Stretching zero-point energy of AgF₂⁻

Consider the 2 bonds of AgF₂⁻, leaving out all other motion: 1 and 2 are Ag–F (2.031 Å, a = 1.83 Å⁻¹). With Δrᵢ a bond's extension and aᵢ its Morse parameter, let xᵢ = aᵢΔrᵢ ∈ ℝ, pᵢ = −i∂/∂xᵢ and yᵢ = 1 − exp(−xᵢ). Wilson's kinetic matrix and B3LYP/def2-TZVPPD force constants, rounded and without couplings under 0.4%, give symmetric matrices g and f. In cm⁻¹, H = p·gp + y·fy, with

p·gp = 3.5(p₁² + p₂²) − 1.1p₁p₂,
y·fy = 13700(y₁² + y₂²) − 920y₁y₂.

Bound its lowest eigenvalue E. All claims are about this model, not about experiment.

Bounds, including any figure marked "at least" or "at most", are rounded outwards (lower ones down, upper ones up); within lower bounds, ε and d·η/2 are rounded up, and the bonds' energies down. The percentages below come from the printed numbers.

Uncoupled, each bond would be a Morse oscillator with energy √(gᵢᵢfᵢᵢ) − gᵢᵢ/4, in all 2·218.0999 = 436.1998. Since |2gᵢⱼpᵢpⱼ| ≤ ε(gᵢᵢpᵢ² + gⱼⱼpⱼ²) for ε = |gᵢⱼ|/√(gᵢᵢgⱼⱼ), and likewise for f, paying for the cross terms leaves the shares (0.842, 0.842) of the gᵢᵢ and (0.966, 0.966) of the fᵢᵢ. So E ≥ 2·196.75 = 393.5, and with one quantum in bond 1 the next level is at least 782.58.

Completing a square with any vector field F(x) gives p·gp ≥ div F − F·g⁻¹F. Take F = N(y − η) for a matrix N with diagonal d, so that div F = Σdᵢ(1 − yᵢ), and put η = f⁻¹d/2. What remains is a quadratic form, and

E ≥ tr N − d·η/2 whenever f − Nᵀg⁻¹N ⪰ 0.

For N = diag(197.6, 197.6) that matrix has the pivots 2260, 8.29, and E ≥ 395.2 − 1.48. The choice N = √(gf) makes the matrix vanish. Its trace is half the sum of the harmonic frequencies 395.3, 478.9, which before their rounding is at least 437.1053. It has d = (218.55, 218.55) and η = (0.00825, 0.00825), whose unrounded values give d·η/2 ≤ 1.8039. A rounded version that passes the test exactly is N = [218.55, −20.92; −20.92, 218.55], which gives 435.2962.

From above, take the product of exp(−bᵢ(1 − mᵢ)xᵢ + bᵢyᵢ), with b = (62.56, 62.56) and means ⟨y⟩ = m = (0.00827, 0.00827). Its energy is 217.149 (kinetic) + 217.179 (variances) + 1.811 (m·fm). Ritz's method multiplies it by polynomials in y. Each distance below is to the best opposite bound, 435.303870 or 435.303872, relative to the anharmonic correction 1.8039.

method | bound | distance | time
N diagonal | ≥ 393.72 | 2310% | 10 ms
N full (4 entries) | ≥ 435.3014 | 0.14% | 1 ms
degree 0 (1 function) | ≤ 436.14 | 46% | 10 ms
degree 2 (6 functions) | ≤ 435.3099 | 0.33% | 10 ms
degree 4 (15 functions) | ≤ 435.303913 | 0.0024% | 10 ms
degree 6 (28 functions) | ≤ 435.303872 | 0.00011% | 10 ms

Temple's inequality, with the variance 0.0003088 at degree 6 and the next level's bound 782.58, gives E ≥ 435.303870. That beats the full N. So 435.303870 ≤ E ≤ 435.303872 for AgF₂⁻, and the uncoupled value is too high by at least 0.89.

Relative to the diagonal, bonds 1 and 2 are coupled by −0.157 in g and −0.034 in f, and their y's have correlation −0.062 in the Ritz state. Ignoring it costs at most 42 from below (N diagonal) and at most 0.84 from above (a product).

Gaps and ratios use the printed bounds unless stated. Intermediate decimals and uncertified values are each rounded from full precision. The final lower bound is from Temple's inequality. The rounded N that is printed proves less.